Two equal rooms joined by two doors

The hard box 0 < x < 16, 0 < y < 7 has a thin hard wall at x = 8, open for 0 < y < 3 and 4 < y < 5. Bound the lowest levels of the continuum −∇².

Bounds, including those on the lowest level's shift, are rounded outwards (lower ones down, upper ones up). Gaps and the shift come from the printed numbers.

Without the wall, the first levels are 305π²/12544 = 0.2400 and 113π²/3136 = 0.3556331. With the doors shut, the first is 113π²/3136 = 0.3556331. At energy E, the mode sin qy with q = mπ/7 has κ = √(q² − E), and with unit value at the wall and zero at both ends, its slope drops there by D = 2κ coth 8κ.

Weinstein's method lowers the levels by relaxing ψ = 0 on the wall to the single condition ∫gψ dy = 0. Take g = 12 on (3, 3.25), 5 on (3.25, 3.75), 9 on (3.75, 4), 8 on (5, 5.25) and 2 on (5.25, 7), so that G = ∫g sin qy dy = [12 cos(3q) − 7 cos(13q/4) + 4 cos(15q/4) − 9 cos(4q) + 8 cos(5q) − 6 cos(21q/4) − 2 cos(7q)]/q. At E = 0.333:

m | κ | D | G | G²/D ≤
1 | 0.362739i | −2.9687 | 10.4636 | −36.88
2 | 0.6875 | 1.375 | −3.964 | 11.43
3 | 1.2165 | 2.433 | −3.339 | 4.59
4 | 1.700 | 3.400 | −2.2506 | 1.49
5 | 2.1685 | 4.337 | 5.617 | 7.28
6 | 2.630 | 5.260 | 1.733 | 0.58
7 | 3.088 | 6.176 | −4.768 | 3.69
8 | 3.5437 | 7.087 | −1.546 | 0.34
9 | 3.998 | 7.996 | 4.365 | 2.39
10 | 4.4507 | 8.901 | −1.345 | 0.21

The later terms add at most 4.52, for a total of at most −0.36. A negative total means that the constraint removes the one level below E, so λ₁ ≥ 0.333. From above, let ψ solve −∇²ψ = Eψ in each room. Across the doors it is piecewise linear, with 0 at the ends and 2 at 1.5, 2 at 2.5 and 1 at 4.5. Its transform is F = [4/3 sin(3q/2) + 4 sin(5q/2) − 4 sin(3q) − 2 sin(4q) + 4 sin(9q/2) − 2 sin(5q)]/q². At E = 0.338:

m | κ | D | F | F²D ≤
1 | 0.369567i | −3.948 | 3.107 | −38.11
2 | 0.6839 | 1.368 | 2.956 | 11.96
3 | 1.2144 | 2.4288 | 1.7897 | 7.78
4 | 1.6984 | 3.397 | 0.395 | 0.54
5 | 2.1674 | 4.335 | −1.179 | 6.03
6 | 2.6293 | 5.259 | −0.628 | 2.08
7 | 3.0873 | 6.175 | 0.675 | 2.82
8 | 3.543 | 7.086 | 0.192 | 0.27
9 | 3.997 | 7.994 | −0.284 | 0.65
10 | 4.450 | 8.900 | −0.006 | 0.01

The later terms add at most 5.05, for a total of at most −0.92. This has the sign of ∫|∇ψ|² − Eψ², so λ₁ ≤ 0.338. With several functions of each kind the sums become matrices, whose negative eigenvalues count the levels. The first row below starts afresh, with a constant g on each piece of wall and a single hat function in each door, and later rows subdivide these, most finely near the wall's tips. Levels that the first row already fixes to within 0.05% are left out.

functions g, ψ | λ₁ | λ₃ | λ₅ | λ₁'s gap/shift | time
2, 2 | 0.330 to 0.342 | 0.706 to 0.749 | 0.912 to 0.933 | 58% | 0.2 s
8, 6 | 0.3336 to 0.3363 | 0.7161 to 0.7256 | 0.9257 to 0.9293 | 13% | 0.2 s
15, 14 | 0.33449 to 0.33513 | 0.7189 to 0.7213 | 0.9267 to 0.9276 | 3.1% | 0.3 s
32, 32 | 0.334763 to 0.334815 | 0.7198 to 0.7201 | 0.9270 to 0.9272 | 0.25% | 0.5 s

The shift of λ₁ from the shut room is 0.02081 to 0.02088, and the table divides by the first. This shift is also the splitting from the lowest odd state, since that ignores the doors.